An SU(N) antiferromagnet on a graph of eight sites and 14 bonds

Each site has one of N colours A, B, …, and Pᵢⱼ swaps two sites. Enclose the lowest eigenvalue E₀ of
  (a) H = 4P₁₂ + P₁₃ + P₂₃ + 4P₂₄ + 2P₂₅ + P₃₄ + P₃₆ + 2P₃₇ + P₄₅ + P₅₆ + P₅₇ + P₅₈ + 4P₆₇ + 4P₇₈, with N = 3
  (b) H = 2P₁₂ + 2P₁₃ + 2P₂₃ + 4P₂₄ + 4P₂₅ + 3P₃₄ + 4P₃₆ + 4P₃₇ + 4P₄₅ + 3P₅₆ + 2P₅₇ + 2P₅₈ + 4P₆₇ + 2P₇₈, with N = 3
  (c) H = P₁₂ + P₁₃ + 2P₂₃ + P₂₄ + 2P₂₅ + 2P₃₄ + 2P₃₆ + P₃₇ + P₄₅ + 2P₅₆ + P₅₇ + 2P₅₈ + P₆₇ + 2P₇₈, with N = 3

Bounds are rounded outwards (lower ones down, upper ones up). Percentages come from the rounded numbers as printed.

(a) Each swap is ±1, so E₀ ≥ −28. A group of sites is classified by Young diagrams of at most N rows, written by their row lengths. The sum of the swaps of a new site with the group equals the content of the new box, its column minus its row (Jucys and Murphy). Too few colours forbid the lowest contents. The swaps of two new sites with a group add up to their two contents minus their own swap, which must be 1 if their boxes share a row and −1 if they share a column. Split H into the left sides of
  P₁₂ + P₁₃ + P₂₄ + P₃₄ ≥ −2: adding 1 and 4 to {2, 3} gives at least 1 − 2 − 1 from (1, 1), −1 + 0 − 1 from (2)
  P₁₂ + P₂₃ + P₂₄ ≥ −2: site 2's box has content at least 1 − N = −2
  2(P₁₂ + P₂₄ + P₂₅) ≥ −4: site 2's box has content at least −2
  P₅₆ + P₅₈ + P₆₇ + P₇₈ ≥ −2: adding 5 and 7 to {6, 8} gives at least 1 − 2 − 1 from (1, 1), −1 + 0 − 1 from (2)
  2(P₃₇ + P₆₇ + P₇₈) ≥ −4: site 7's box has content at least −2
  P₅₇ + P₆₇ + P₇₈ ≥ −2: site 7's box has content at least −2
  P₃₆ + P₄₅ ≥ −2
The shared terms add up: 1 + 1 + 2 = 4 for P₁₂, P₂₄; 1 + 2 + 1 = 4 for P₆₇, P₇₈. So E₀ ≥ −18.

For an upper bound, take the antisymmetric states of colours ABC on sites 1, 2 and 4; A on site 3; B on site 5; ABC on sites 6, 7 and 8. A swap is −1 within a group, and between groups its mean is the chance that the two colours agree. So ⟨H⟩ = 4·(−1) + 1/3 + 1/3 + 4·(−1) + 2·(1/3) + 1/3 + 1/3 + 2·(1/3) + 1/3 + 1/3 + 1/3 + 1/3 + 4·(−1) + 4·(−1) = −12.

Hence −18 ≤ E₀ ≤ −12, a gap of 28% of the trial energy's depth below the spectrum's mean (at 28/3). Numerically (uncertified) E₀ ≈ −14.5232, so the lower bound has 58% of the slack.

(b) Each swap is ±1, so E₀ ≥ −42. Split H into the left sides of
  2(P₁₂ + P₂₄ + P₂₅) ≥ −4: site 2's box has content at least −2
  P₁₃ + P₂₃ + P₃₆ + P₃₇ ≥ −2: site 3's box has content at least −2
  P₁₃ + P₂₃ + P₃₄ + P₃₆ + P₃₇ ≥ −2: site 3's box has content at least −2
  2(P₂₄ + P₃₄ + P₄₅) ≥ −4: site 4's box has content at least −2
  P₂₅ + P₄₅ + P₅₈ ≥ −2: site 5's box has content at least −2
  P₂₅ + P₄₅ + P₅₆ + P₅₇ + P₅₈ ≥ −2: site 5's box has content at least −2
  2(P₃₆ + P₅₆ + P₆₇) ≥ −4: site 6's box has content at least −2
  P₃₇ + P₆₇ + P₇₈ ≥ −2: site 7's box has content at least −2
  P₃₇ + P₅₇ + P₆₇ + P₇₈ ≥ −2: site 7's box has content at least −2
Here 2 + 2 = 4 for P₂₄; 2 + 1 + 1 = 4 for P₂₅, P₄₅, P₆₇; 1 + 1 = 2 for P₁₃, P₂₃, P₅₈, P₅₇, P₇₈; 1 + 1 + 2 = 4 for P₃₆; 1 + 1 + 1 + 1 = 4 for P₃₇; 1 + 2 = 3 for P₃₄, P₅₆. So E₀ ≥ −24.

For an upper bound, take the antisymmetric states of colours A on site 1; ABC on sites 2, 4 and 5; ABC on sites 3, 6 and 7; B on site 8. So ⟨H⟩ = 2·(1/3) + 2·(1/3) + 2·(1/3) + 4·(−1) + 4·(−1) + 3·(1/3) + 4·(−1) + 4·(−1) + 4·(−1) + 3·(1/3) + 2·(1/3) + 2·(1/3) + 4·(−1) + 2·(1/3) = −18.

Hence −24 ≤ E₀ ≤ −18, a gap of 19% of the trial energy's depth below the spectrum's mean (at 14). Numerically E₀ ≈ −20.8924, so the lower bound has 52% of the slack.

(c) Each swap is ±1, so E₀ ≥ −21. Split H into the left sides of
  (1/2)(P₁₂ + P₁₃ + P₂₄ + P₃₄) ≥ −1: adding 1 and 4 to {2, 3} gives at least 1 − 2 − 1 from (1, 1), −1 + 0 − 1 from (2)
  (1/2)(P₁₂ + P₂₃ + P₂₄ + P₂₅) ≥ −1: site 2's box has content at least −2
  (1/2)(P₂₃ + P₃₄ + P₃₆ + P₂₅ + P₄₅ + P₅₆) ≥ −3/2: adding 3 and 5 to {2, 4, 6} gives at least 1 + 2 − 1 from (1, 1, 1), 0 − 2 − 1 from (2, 1), −1 + 0 − 1 from (3)
  (1/2)(P₂₃ + P₃₄ + P₃₆ + P₃₇) ≥ −1: site 3's box has content at least −2
  (1/2)(P₁₃ + P₂₃ + P₃₄ + P₃₆ + P₃₇) ≥ −1: site 3's box has content at least −2
  P₅₆ + P₅₈ + P₆₇ + P₇₈ ≥ −2: adding 5 and 7 to {6, 8} gives at least 1 − 2 − 1 from (1, 1), −1 + 0 − 1 from (2)
  (1/2)(P₂₅ + P₅₇ + P₅₈) ≥ −1: site 5's box has content at least −2
  (1/2)(P₂₅ + P₄₅ + P₅₆ + P₅₇ + P₅₈) ≥ −1: site 5's box has content at least −2
  (1/2)P₃₆ + P₇₈ ≥ −3/2
Here 1/2 + 1/2 + 1/2 + 1/2 = 2 for P₃₆, P₃₄, P₂₃, P₂₅; 1 + 1 = 2 for P₇₈; 1/2 + 1/2 = 1 for P₁₂, P₁₃, P₂₄, P₄₅, P₃₇, P₅₇; 1/2 + 1 + 1/2 = 2 for P₅₆; 1 + 1/2 + 1/2 = 2 for P₅₈. So E₀ ≥ −11.

For an upper bound, take the antisymmetric states of colours A on site 1; ABC on sites 2, 3 and 4; ABC on sites 5, 7 and 8; B on site 6. So ⟨H⟩ = 1/3 + 1/3 + 2·(−1) − 1 + 2·(1/3) + 2·(−1) + 2·(1/3) + 1/3 + 1/3 + 2·(1/3) − 1 + 2·(−1) + 1/3 + 2·(−1) = −19/3 ≤ −6.3333.

Hence −11 ≤ E₀ ≤ −6.3333, a gap of 35% of the trial energy's depth below the spectrum's mean (at 7). Numerically E₀ ≈ −9.0841, so the upper bound has 59% of the slack.